Two-electron density-matrix bounds for the ethynylperoxy radical (HCCOO), (9e, 8o)

The model geometry is planar Cs, with these bond lengths in Å: O1–O2 1.32; C1–O2 1.31; C1–C2 1.21; C2–H 1.07. Angles: O2–C1–C2 180°, C1–C2–H 180°, O1–O2–C1 116°. H is the Coulomb Hamiltonian of 9 electrons in the 8 natural orbitals of a ²A″ CASSCF/cc-pVDZ solution, with 10 inner orbitals (10 a′) kept full. This finite model is defined by its integrals in double precision, and its lower bounds say nothing about the continuum.

Orbitals (Cs labels; main atomic weights):
1 (a″): π(O1–O2, C1–O2); O2 2p 76%, O1 2p 16%
2 (a′): σ(O1–O2); O2 2p 43%, O1 2p 36%
3 (a″): π(C1–C2); C2 2p 52%, C1 2p 42%
4 (a′): in-plane π(C1–C2); C2 2p 44%, C1 2p 39%
5 (a″): π*(O1–O2); O1 2p 80%, O2 2p 17%
6 (a′): in-plane π*(C1–C2); C2 2p 41%, C1 2p 32%
7 (a″): π*(C1–C2); C1 2p 50%, C2 2p 45%
8 (a′): σ*(O1–O2); O1 2p 32%, O2 2p 30%, C1 2p 16%

The determinant Φ with occupations |22221000⟩ and unpaired spins up lies at −225.8127 hartree. E is H's lowest doublet eigenvalue, in millihartree (mEh) from there, and −E will be called the correlation energy. How closely does each positivity condition bound E, and what does it forbid?

Energy bounds are rounded outwards (lower ones down, upper ones up). The gaps and percentages that follow come from the printed numbers, and are rounded down where marked ≥.

⟨H⟩ is linear in the one- and two-electron density matrices (the moments), so its minimum under conditions that every state obeys is a lower bound, here certified in interval arithmetic. The minimizing moments are called the optimum. With annihilators a, occupations n = a†a and their total N, ⟨B†B⟩ ≥ 0 for any linear combination B of monomials aa (D), a†a† (Q) or a†a (G). For aaa (T1) or a†aa (T2), the three-electron terms cancel in ⟨B†B + BB†⟩ ≥ 0. With S_z = S = 1/2, the sum rules are ⟨X(N↑ − 5)⟩ = ⟨X(N↓ − 4)⟩ = ⟨XS₊⟩ = 0 for X = 1 or a†a. They fix 10 ↑↑, 20 ↑↓ and 6 ↓↓ electron pairs, and 3, 12 and 6 hole pairs. The 1,524 distinct moments fill blocks of these sizes.
operators | A′ | A″
D, Q, ΔS_z = 0 | 32 | 32
D, Q, ΔS_z = ±1 | 12 | 16
G, ΔS_z = 0 | 64 | 64
G, ΔS_z = ±1 | 32 | 32
T1, ΔS_z = ±1/2 | 112 | 112
T1, ΔS_z = ±3/2 | 28 | 28
T2, ΔS_z = ±1/2 | 368 | 368
T2, ΔS_z = ±3/2 | 112 | 112

H couples Φ by V = 162 mEh to a function with occupations |22111110⟩ that lies Δ = 1067 above it, so those two alone reach about Δ/2 − √(V² + Δ²/4) = −24. Full CI (1,176 ²A″ functions) gives a state Ψ with the leading weights |22221000⟩ 0.908, |22111110⟩ 0.014, |22021020⟩ 0.014, |22201200⟩ 0.010, |11222001⟩ 0.0064, |21211101⟩ 0.0062 and occupations 1.982, 1.953, 1.941, 1.935, 1.017, 0.066, 0.059, 0.047. Ψ proves E ≤ −129.852 and is numerically exact, so a lower bound's gap to that is its own slack. Among cheaper upper bounds, CISD (140 functions) gives −120.6, CISDT (492 functions) gives −122.4 and CISDTQ (919 functions) gives −129.56, with excitations counted by orbital occupations.

In the ladder, Pauli caps each spin orbital at one electron. An eigenvalue is the least value of a condition's mean square over B with coefficients of norm 1, and the last column has those below −10⁻⁵ of the next two conditions, at each optimum.
conditions | E ≥ | gap | gap over −E | seconds | eigenvalues
D | −5757 | 5627.148 | 4334% | 1.7 | Q −3.5, G −16
D+Pauli | −4650 | 4520.148 | 3481% | 1.6 | Q −1.0, G −6.4
DQ | −1438 | 1308.148 | 1007% | 1.8 | G −2.3, T1 −0.50
DG | −148.73 | 18.878 | 15% | 2.1 | Q −0.031, T1 −0.024
DQG | −140.59 | 10.738 | 8.3% | 2.6 | T1 −0.0091, T2 −0.017
DQG+T1 | −135.73 | 5.878 | 4.5% | 4.7 | T2 −0.0064
DQG+T2 | −130.858 | 1.006 | 0.77% | 35 | T1 −0.00008
DQG+T1+T2 | −130.855 | 1.003 | 0.77% | 47 | –

D alone lets orbital 3 [π(C1–C2)] hold 3.83 electrons, and Pauli closes 20% of the D gap.

The D+Pauli optimum violates Q, for example on orbital 3 [π(C1–C2)]. For B = a†₃↑a†₃↓, B†B = (1−n₃↑)(1−n₃↓) = 1 − n₃↑ − n₃↓ + n₃↑n₃↓ has the mean 0.017 in Ψ, but −0.786 in that optimum. In all, Q closes 71% of the D+Pauli gap. Imposing this inequality alone gives E ≥ −4603, or 1.5% of the gain from Q.

The DQ optimum violates G, for example on orbitals 2 [σ(O1–O2)] and 7 [π*(C1–C2)]. For B = a†₂↓a₇↓, B†B = (1−n₂↓)n₇↓ = n₇↓ − n₂↓n₇↓ has the mean 0.002 in Ψ, but −0.579 in that optimum. In all, G closes 99.2% of the DQ gap. Imposing this inequality alone gains next to nothing. All of G on these 2 orbitals gains next to nothing.

The DG optimum violates Q, for example on orbitals 3 [π(C1–C2)] and 7 [π*(C1–C2)]. Take B₁ = a†₇↑a†₇↓ and B₂ = a†₃↑a†₃↓.
rounded mean of | Ψ | DG
B₁†B₁ = (1−n₇↑)(1−n₇↓) = 1 − n₇↑ − n₇↓ + n₇↑n₇↓ | 0.958 | 0.954
B₂†B₂ = (1−n₃↑)(1−n₃↓) = 1 − n₃↑ − n₃↓ + n₃↑n₃↓ | 0.017 | 0.011
B₁†B₂ = a₇↓a₇↑a†₃↑a†₃↓ = a†₃↑a†₃↓a₇↓a₇↑ | −0.119 | −0.137
In the last column the cross term's size exceeds the Cauchy–Schwarz limit √(0.954×0.011) = 0.102. For B = B₁ + 5B₂, ⟨B†B⟩ = 0.954 + 25×0.011 − 10×0.137 = −0.141, against 0.193 in Ψ. In all, Q closes 43% of the DG gap. Imposing this 2×2 block alone gives E ≥ −148.51, or 2.7% of the gain from Q. All of Q on these 2 orbitals gives E ≥ −148.49, or 2.9% of that gain.

The DQG optimum violates T1, for example on orbitals 1 [π(O1–O2, C1–O2)], 3 [π(C1–C2)] and 7 [π*(C1–C2)]. For B = a₇↓a₃↓a₁↓ (braces are anticommutators), {B†, B} = n₁↓n₃↓n₇↓ + (1−n₁↓)(1−n₃↓)(1−n₇↓) = 1 − n₁↓ − n₃↓ − n₇↓ + n₁↓n₃↓ + n₁↓n₇↓ + n₃↓n₇↓ has the mean 0.001 in Ψ, but −0.004 in that optimum. In all, T1 closes 45% of the DQG gap. Imposing this inequality alone gives E ≥ −140.54, or 1.0% of the gain from T1. All of T1 on these 3 orbitals gives E ≥ −140.53, or 1.2% of that gain.

The DQG optimum violates T2, for example on orbitals 1 [π(O1–O2, C1–O2)], 2 [σ(O1–O2)], 4 [in-plane π(C1–C2)], 5 [π*(O1–O2)] and 7 [π*(C1–C2)]. Take B₁ = a†₄↑a₇↓a₁↓ and B₂ = a†₂↑a₅↓a₁↓.
rounded mean of | Ψ | DQG
{B₁†, B₁} = n₁↓(1−n₄↑)n₇↓ + (1−n₁↓)n₄↑(1−n₇↓) = n₄↑ − n₁↓n₄↑ + n₁↓n₇↓ − n₄↑n₇↓ | 0.0189 | 0.0089
{B₂†, B₂} = n₁↓(1−n₂↑)n₅↓ + (1−n₁↓)n₂↑(1−n₅↓) | 0.0021 | 0.0001
{B₁†, B₂} = −[n₁↓ + (1−n₁↓)]a†₂↑a†₇↓a₅↓a₄↑ = −a†₂↑a†₇↓a₅↓a₄↑ | 0.0002 | 0.0046
In the last column the cross term's size exceeds the Cauchy–Schwarz limit √(0.0089×0.0001) = 0.0009. For B = B₁ − 2B₂, ⟨B†B + BB†⟩ = 0.0089 + 4×0.0001 − 4×0.0046 = −0.0091, against 0.0265 in Ψ. In all, T2 closes 91% of the DQG gap. Imposing this 2×2 block alone gains next to nothing. All of T2 on these 5 orbitals gives E ≥ −140.50, or 0.9% of the gain from T2.

T2 closes 83% of the DQG+T1 gap. Its eigenvalue −0.0064 at that optimum belongs to B = 0.45 n₇↓a₃↓ − 0.32 a†₆↓a₇↓a₄↓ − 0.22 a†₆↑a₇↓a₄↑ + 0.22 n₇↑a₃↓ − 0.20 n₃↑a₃↓ + …

The optima's moments, here and above, are uncertified. In this selection, n with no arrow counts both spins, and S is an orbital's spin.
rounded mean of | Ψ | DQG+T1+T2 | DQG+T1 | DQG | DQ
n₁ | 1.982 | 1.982 | 1.979 | 1.974 | 1.214
n₂ | 1.953 | 1.952 | 1.951 | 1.949 | 1.348
n₃ | 1.941 | 1.938 | 1.933 | 1.929 | 1.210
n₄ | 1.935 | 1.933 | 1.928 | 1.925 | 1.234
n₅ | 1.017 | 1.018 | 1.020 | 1.024 | 1.007
n₆ | 0.066 | 0.068 | 0.076 | 0.080 | 1.025
n₇ | 0.059 | 0.061 | 0.064 | 0.067 | 0.988
n₈ | 0.047 | 0.048 | 0.050 | 0.052 | 0.974
a†₇↑a†₇↓a₃↓a₃↑ | −0.120 | −0.121 | −0.124 | −0.128 | −0.016
a†₆↑a†₆↓a₄↓a₄↑ | −0.104 | −0.105 | −0.109 | −0.112 | 0.023
a†₈↑a†₈↓a₂↓a₂↑ | −0.076 | −0.076 | −0.084 | −0.094 | 0.030
S₃·S₇ | −0.014 | −0.013 | −0.015 | −0.014 | 0.008
S₄·S₆ | −0.010 | −0.010 | −0.011 | −0.013 | −0.021

So −130.855 ≤ E ≤ −129.852. CISD provably holds at least 120.6/140.59 ≥ 85.7% of the correlation energy by DQG, and 120.6/130.855 ≥ 92.1% by DQG+T1+T2.